He⁺ at 0.6 bohr from a hard wall: a two-sided bound from Temple's inequality, and the terms that raise the lower bound

An electron moves at distance r from a nucleus of charge 2 fixed at the origin. A hard wall confines it to z ≥ −0.6. E is the ground-state energy. In atomic units
  H = −∇²/2 + V, with V = −2/r.
The task is to bound E from both sides, without a basis set. Proved bounds are rounded outwards at each step, starting from unrounded values. The window and the final percentages come from the printed energies, and a number after “at most” is rounded up.

The configurations are |z| ≤ r with z ≥ −0.6. The lowest state is unique and has no nodes, so it is a function of r and z. With Δ = ∇²,
  |∇r|² = 1, |∇z|² = 1, ∇r·∇z = z/r, Δr = 2/r, Δz = 0.

Let E₁ be the next level among states of this form, or the start of their continuum if there is none. On these states (H − E)(H − E₁) ≥ 0, as no level lies between. For a trial state with mean ⟨H⟩ < E₁ and variance σ² = ⟨H²⟩ − ⟨H⟩², that gives
  ⟨H⟩ − σ²/(E₁ − ⟨H⟩) ≤ E ≤ ⟨H⟩ (Temple's inequality).
E₁ may be replaced by a proved lower bound that is still above ⟨H⟩, but not by a variational estimate, which is too high. So first bound E₁ from below.

Leaving out the wall can only lower each level. What is left is K = −∇²/2 − 2/r. This is hydrogen-like, with levels −2/n², and among all states with this angular momentum about the axis there is one with n = 1 below those with n = 2. This proves E₁ ≥ −0.5.

So use E₁ ≥ −0.5. Now take ψ = wP exp(−S), where w = 0.6 + z vanishes on the wall. For any function g,
  H(g exp(−S)) = (Wg + ∇S·∇g − Δg/2) exp(−S), with W = V + ΔS/2 − |∇S|²/2.
The variance is the mean square of Hψ/ψ − ⟨H⟩, the deviation of the local energy. Each round shows how much of it lies in a few regions, but chooses its term by scanning a fixed list of 16 terms for P and 1 for S. A constant in a denominator is tried at two values, and the better is used. Terms are ranked by the lower bound that they give. The best term, one of the next four, the one with the lowest ⟨H⟩ and a few drawn at random are shortlisted and optimized more thoroughly, and the best of them is kept. A large variational calculation, which is no part of the proof, is done first to set the regions and the constants, to measure gains and to judge when to stop.
The tables below are only computed. Those of the shortlists use unrounded values, and leave out near-ties with the best. For each state that is kept, P is optimized again after S is rounded, and ⟨H⟩ and σ² are enclosed by quadrature with rigorous error bounds.

Start with S = 0.9r and P = 1.
Then ⟨H⟩ ≈ −0.7773 and σ² ≤ 0.386. Temple's correction is at most 0.386/0.277 ≤ 1.40, which proves −2.18 ≤ E ≤ −0.777.

Round 1. Of four regions, which may overlap, those with the most variance are:
  region | probability | share of σ² | mean deviation there
  r < 0.25 | under 0.5% | 46% | −6.3
  r > 1.6 | 71% | 9% | 0.19
  z < −0.19 | 1% | 14% | −2.1
With all the parameters optimized again for each shortlisted term:
  term | its coefficient | ⟨H⟩ | σ² | lower bound
  1/(2 + r²) in P | −0.79 | −0.766 | 0.361 | −2.12
  rz in P | no gain (meaning under about 1% of what is left to gain)
  r² in P | 0.54 | −0.842 | 0.375 | −1.94
  z/(0.5 + r) in P | −0.49 | −1.332 | 0.592 | −2.04
Keep r² in P, although z/(0.5 + r) in P gives a lower ⟨H⟩. Rounded, S = 1.6r and P = 1 + 0.5r².
Then ⟨H⟩ ≈ −0.8353 and σ² ≤ 0.370. Temple's correction is at most 0.370/0.335 ≤ 1.11, which proves −1.95 ≤ E ≤ −0.835.

Round 2. Of four regions, which may overlap, those with the most variance are:
  region | probability | share of σ² | mean deviation there
  r < 0.25 | 1% | 28% | −4.0
  r > 1.6 | 66% | 12% | 0.24
  z < −0.19 | 1% | 23% | −2.4
With all the parameters optimized again for each shortlisted term:
  term | its coefficient | ⟨H⟩ | σ² | lower bound
  z/(2 + r) in P | −1.4 | −1.099 | 0.417 | −1.80
  z³/r in P | no gain
  z in S | 0.76 | −1.350 | 0.391 | −1.81
Keep z/(2 + r) in P, although z in S gives a lower ⟨H⟩. Rounded, S = 1.9r and P = 1 + 0.4r² − 1.4z/(2 + r).
Then ⟨H⟩ ≈ −1.1361 and σ² ≤ 0.421. Temple's correction is at most 0.421/0.636 ≤ 0.662, which proves −1.799 ≤ E ≤ −1.136.

Round 3. Of four regions, which may overlap, those with the most variance are:
  region | probability | share of σ² | mean deviation there
  r > 1.6 | 41% | 18% | 0.41
  z < −0.19 | 3% | 46% | −1.9
  z > 1 | 39% | 15% | 0.37
With all the parameters optimized again for each shortlisted term:
  term | its coefficient | ⟨H⟩ | σ² | lower bound
  z²/r in P | 0.19 | −1.2101 | 0.360 | −1.717
  rz² in P | 0.067 | −1.0718 | 0.406 | −1.781
  z in S | 0.45 | −1.3159 | 0.347 | −1.742
  r²z² in P | 0.022 | −1.0535 | 0.404 | −1.784
  1/(1 + r − z) in P | 0.48 | −1.0114 | 0.376 | −1.746
  z²/(0.5 + r) in P | 0.60 | −1.2768 | 0.295 | −1.657
Keep z²/(0.5 + r) in P, although z in S gives a lower ⟨H⟩. Rounded, S = 1.95r and P = 1 + 0.2r² − 2z/(2 + r) + 0.6z²/(0.5 + r).
Then ⟨H⟩ ≈ −1.2575 and σ² ≤ 0.304. Temple's correction is at most 0.304/0.757 ≤ 0.402, which proves −1.660 ≤ E ≤ −1.257.

Round 4. Of four regions, which may overlap, those with the most variance are:
  region | probability | share of σ² | mean deviation there
  r > 1.6 | 29% | 21% | 0.44
  z < −0.19 | 4% | 44% | −1.0
  z > 1 | 33% | 27% | 0.49
With all the parameters optimized again for each shortlisted term:
  term | its coefficient | ⟨H⟩ | σ² | lower bound
  rz in P | −0.23 | −1.3297 | 0.248 | −1.628
  r²z² in P | no gain
  z in S | 0.57 | −1.4151 | 0.138 | −1.566
  z in P | −0.78 | −1.3113 | 0.254 | −1.625
  z³/r in P | −0.33 | −1.3887 | 0.151 | −1.558
Keep z³/r in P, although z in S gives a lower ⟨H⟩. Rounded, S = 2r and P = 1 + 0.1r² − 2.3z/(2 + r) + z²/(0.5 + r) − 0.3z³/r.
Then ⟨H⟩ ≈ −1.4005 and σ² ≤ 0.145. Temple's correction is at most 0.145/0.900 ≤ 0.162, which proves −1.563 ≤ E ≤ −1.400.

Round 5. Of four regions, which may overlap, those with the most variance are:
  region | probability | share of σ² | mean deviation there
  r > 1.6 | 13% | 10% | 0.26
  z < −0.19 | 6% | 64% | −0.2
  z > 1 | 15% | 11% | 0.25
With all the parameters optimized again for each shortlisted term:
  term | its coefficient | ⟨H⟩ | σ² | lower bound
  r³ in P | 0.078 | −1.3300 | 0.178 | −1.544
  z² in P | 0.31 | −1.3905 | 0.130 | −1.536
  z in S | 0.35 | −1.4166 | 0.0979 | −1.523
Keep z in S. Rounded, S = 2.04r + 0.4z and P = 1 + 0.1r² − 1.4z/(2 + r) + 0.8z²/(0.5 + r) − 0.26z³/r.
Then ⟨H⟩ ≈ −1.4195 and σ² ≤ 0.0972. Temple's correction is at most 0.0972/0.919 ≤ 0.106, which proves −1.526 ≤ E ≤ −1.419.

Round 6. Of four regions, which may overlap, those with the most variance are:
  region | probability | share of σ² | mean deviation there
  r < 0.25 | 7% | 7% | −0.18
  r > 1.6 | 8% | 10% | 0.05
  z < −0.19 | 8% | 72% | 0.13
With all the parameters optimized again for each shortlisted term:
  term | its coefficient | ⟨H⟩ | σ² | lower bound
  z in P | 1.2 | −1.4153 | 0.0684 | −1.490
  z³ in P | 0.14 | −1.4135 | 0.0902 | −1.512
  rz in P | 0.40 | −1.4216 | 0.0530 | −1.479
  r²z² in P | 0.043 | −1.3996 | 0.104 | −1.515
  1/(1 + r − z) in P | −0.15 | −1.4195 | 0.0893 | −1.517
Keep rz in P. Rounded, S = 2.02r + z and P = 1 + 0.02r² − 0.4z/(2 + r) + 0.66z²/(0.5 + r) − 0.2z³/r + 0.39rz.
Then ⟨H⟩ ≈ −1.42355 and σ² ≤ 0.0526. Temple's correction is at most 0.0526/0.923 ≤ 0.0570, which proves −1.4806 ≤ E ≤ −1.4235.

Round 7. Of four regions, which may overlap, those with the most variance are:
  region | probability | share of σ² | mean deviation there
  r > 1.6 | 6% | 12% | −0.08
  z < −0.19 | 8% | 68% | 0.13
  z > 1 | 7% | 14% | −0.25
With all the parameters optimized again for each shortlisted term:
  term | its coefficient | ⟨H⟩ | σ² | lower bound
  z²/r in P | −0.037 | −1.42162 | 0.0504 | −1.4764
  z³ in P | 0.19 | −1.42647 | 0.0440 | −1.4739
  z⁴ in P | 0.29 | −1.42725 | 0.0268 | −1.4561
  r²z² in P | 0.088 | −1.42520 | 0.0439 | −1.4726
  1/(1 + r − z) in P | 0.064 | −1.42272 | 0.0513 | −1.4783
  z in P | −0.46 | −1.42289 | 0.0511 | −1.4783
Keep z⁴ in P. Rounded, S = 2.03r + 1.3z and P = 1 + 0.03r² + 0.2z/(2 + r) + 0.66z²/(0.5 + r) − 0.17z³/r + 0.53rz + 0.3z⁴.
Then ⟨H⟩ ≈ −1.42735 and σ² ≤ 0.0273. Temple's correction is at most 0.0273/0.927 ≤ 0.0295, which proves −1.4569 ≤ E ≤ −1.4273.
Only seven rounds were planned, so stop here.

The window is 0.030 wide, at most 2.1% of the binding energy below the continuum at 0. The large variational calculation gives E ≈ −1.4290 and E₁ ≤ −0.38 (computed). So 94% of the window lies below E, and a better bound on E₁ could cut Temple's correction by at most 12%.